Is there a complete gap above band 4 of an orthorhombic lattice with space group Pbam?

An atom in the infinite continuum has H = −∇² + V with

V = 3 cos z − 4 cos x cos y cos z − 2 sin 2x sin y.

The coordinates are the phases bᵢ·r of the cell's reciprocal basis, so ∇² = ∂x² + 1.5∂y² + 2∂z², with energies in units of ħ²b₁²/2m. Reciprocal vectors G = (h, j, l) have integer entries, and |G|² = h² + 1.5j² + 2l². Bound Δ = min E₅(k) − max E₄(k), over the whole Brillouin zone of the primitive cell.

Bounds are rounded outwards (lower ones down, upper ones up), and squared distances are rounded up. Percentages and bounds on Δ come from the printed numbers, unless marked “before rounding” or “by slope”.

Term by term V ≥ −(3×1 + 4×1 + 2×1) = −9, and subdividing the cell proves V ≥ v = −7.01.

Symmetry and time reversal leave 1/8 of the zone, a polyhedron with corners Γ = (0, 0, 0), X = (1/2, 0, 0), Y = (0, 1/2, 0), Z = (0, 0, 1/2), S = (1/2, 1/2, 0), U = (1/2, 0, 1/2), T = (0, 1/2, 1/2) and R = (1/2, 1/2, 1/2), where |k|² ≤ 9/8. Plane waves up to a cutoff give upper bounds. On the rest H(k) ≥ d(G) = (|G| − |k|max)² − 7.01. If every d exceeds 0.9, subtracting Σ V|G⟩⟨G|V/(d − 0.9) over them (Schur) gives a lower matrix, whose levels below 0.9 are lower bounds at every k. Where a coarse search puts the edges, the two matrices give:

G² up to | waves | least d | E₄ at Z | E₅ at Y
4.5 | 29 | (√5.5 − 1.06)² − 7.01 ≈ −5.4 | ≤ 0.148, no lower bound | ≤ 0.460, no lower bound
9 | 71 | (√9.5 − 1.06)² − 7.01 ≈ −2.9 | ≤ −0.281, no lower bound | ≤ 0.270, no lower bound
15.5 | 149 | (√16 − 1.06)² − 7.01 ≈ 1.6 | [−0.726, −0.571] | [−0.383, 0.123]
23.5 | 273 | (√24 − 1.06)² − 7.01 ≈ 7.7 | [−0.604, −0.592] | [0.1023, 0.1088]
32.5 | 439 | (√33 − 1.06)² − 7.01 ≈ 14.9 | [−0.59685, −0.59634] | [0.10686, 0.10715]

With 439 waves, the symmetry points and corners (not all listed) show that Δ ≤ 0.108 + 0.597 = 0.705:

k | levels for V = 0 | lower bands, roughly | E₄ | E₅
Γ | 0, 1 (×2), 3/2 (×2) | −2.35, −2.03, −1.02 | [−0.615, −0.614] | [0.421, 0.422]
X | 1/4 (×2), 7/4 (×4) | −2.21, −2.21, −0.75 | [−0.752, −0.750] | [0.147, 0.149]
Y | 3/8 (×2), 11/8 (×4) | −2.19, −2.19, −0.86 | [−0.863, −0.862] | [0.106, 0.108]
Z | 1/2 (×2), 3/2 (×4) | −2.34, −2.02, −1.00 | [−0.597, −0.596] | [0.501, 0.503]
S | 5/8 (×4), 21/8 (×12) | −2.18, −2.18, −0.96 | [−0.965, −0.964] | [0.719, 0.720]

In between, use that H(k) − |k|² is affine in k. Cut the domain into six cells and freeze the four lowest states of each centre. Their top Ritz value is at least E₄ and convex in k, so the corners prove E₄ ≤ −0.038:

corners | top Ritz value there
Γ, Z, T, R | −0.081, −0.303, −0.599, −0.307
Γ, Z, U, R | −0.144, −0.371, −0.490, −0.255
Γ, Y, T, R | −0.073, −0.649, −0.609, −0.441
Γ, Y, S, R | −0.038, −0.654, −0.778, −0.500
Γ, X, U, R | −0.134, −0.510, −0.478, −0.387
Γ, X, S, R | −0.059, −0.467, −0.770, −0.493

For E₅, cut the domain afresh, and in each cell add to the lower matrix a large multiple of the projector on the centre's four lowest states. That has rank four, so the least eigenvalue μ is still at most E₅. For any point c, μ − |k − c|² is concave in k, so its least value at the corners bounds the whole cell. With rounded entries this gives E₅ ≥ −0.251:

corners | μ there | c | squared distance to c | least difference
Γ, Z, T, R | 0.179, 0.243, −0.044, 0.042 | (0.16, 0.31, 0.31) | 0.362, 0.242, 0.152, 0.242 | −0.200
Γ, Z, U, R | 0.308, 0.379, 0.009, −0.012 | (0.35, 0.26, 0.35) | 0.469, 0.269, 0.169, 0.154 | −0.166
Γ, Y, T, R | −0.030, −0.002, 0.038, 0.340 | (0, 0.23, 0.23) | 0.186, 0.216, 0.256, 0.506 | −0.218
Γ, Y, S, R | −0.197, −0.086, 0.549, 0.558 | (0.04, 0.18, 0.04) | 0.054, 0.159, 0.369, 0.789 | −0.251
Γ, X, U, R | 0.184, 0.029, 0.071, 0.250 | (0.4, 0.13, 0.23) | 0.292, 0.142, 0.182, 0.362 | −0.113
Γ, X, S, R | −0.125, −0.085, 0.522, 0.529 | (0.21, 0.07, 0.07) | 0.062, 0.102, 0.372, 0.732 | −0.203

Conversely, E₄ ≥ −0.59685 at Z and E₅ ≤ 0.10715 at Y, so Δ ≤ 0.70400. The slack is the distance to that, as a share of its size. Now bisect the worst cell repeatedly, each half keeping its parent's bound if that is better. Here the corner values and distances aren't rounded. For comparison, the last column uses only that √(E + 7.01) has slope at most 1 in k, with at least as many cells.

cells | max E₄ ≤ | min E₅ ≥ | Δ ≥ | slack | time | Δ ≥, by slope
6 + 6 | −0.038 | −0.247 | −0.209 | 130% | 0.7 s | −5.586
8 + 8 | −0.073 | −0.192 | −0.119 | 117% | 1.0 s | −5.388
40 + 40 | −0.469 | −0.032 | 0.437 | 38% | 7.5 s | −2.501
200 + 200 | −0.582 | 0.081 | 0.663 | 5.8% | 45 s | −1.129
800 + 800 | −0.59621 | 0.10682 | 0.70303 | 0.14% | 170 s | −0.454

So 0.70303 ≤ Δ ≤ 0.70400, and the gap is complete. Before rounding, the cutoff's uncertainty in the two levels behind the upper bound makes up 81% of this interval. The cells that could still hold the edges are too spread out to locate them.

The same proof at other depths gives:

V scaled by | max E₄ | min E₅ | Δ
0.25 | [1.508, 1.534] | [1.076, 1.087] | [−0.458, −0.421]
0.5 | [1.025, 1.039] | [0.955, 0.957] | [−0.084, −0.068]
0.75 | [0.249, 0.276] | [0.611, 0.625] | [0.335, 0.376]
1 | [−0.59685, −0.59621] | [0.10682, 0.10715] | [0.70303, 0.70400]

The gap opens between 0.5 and 0.75 times this depth.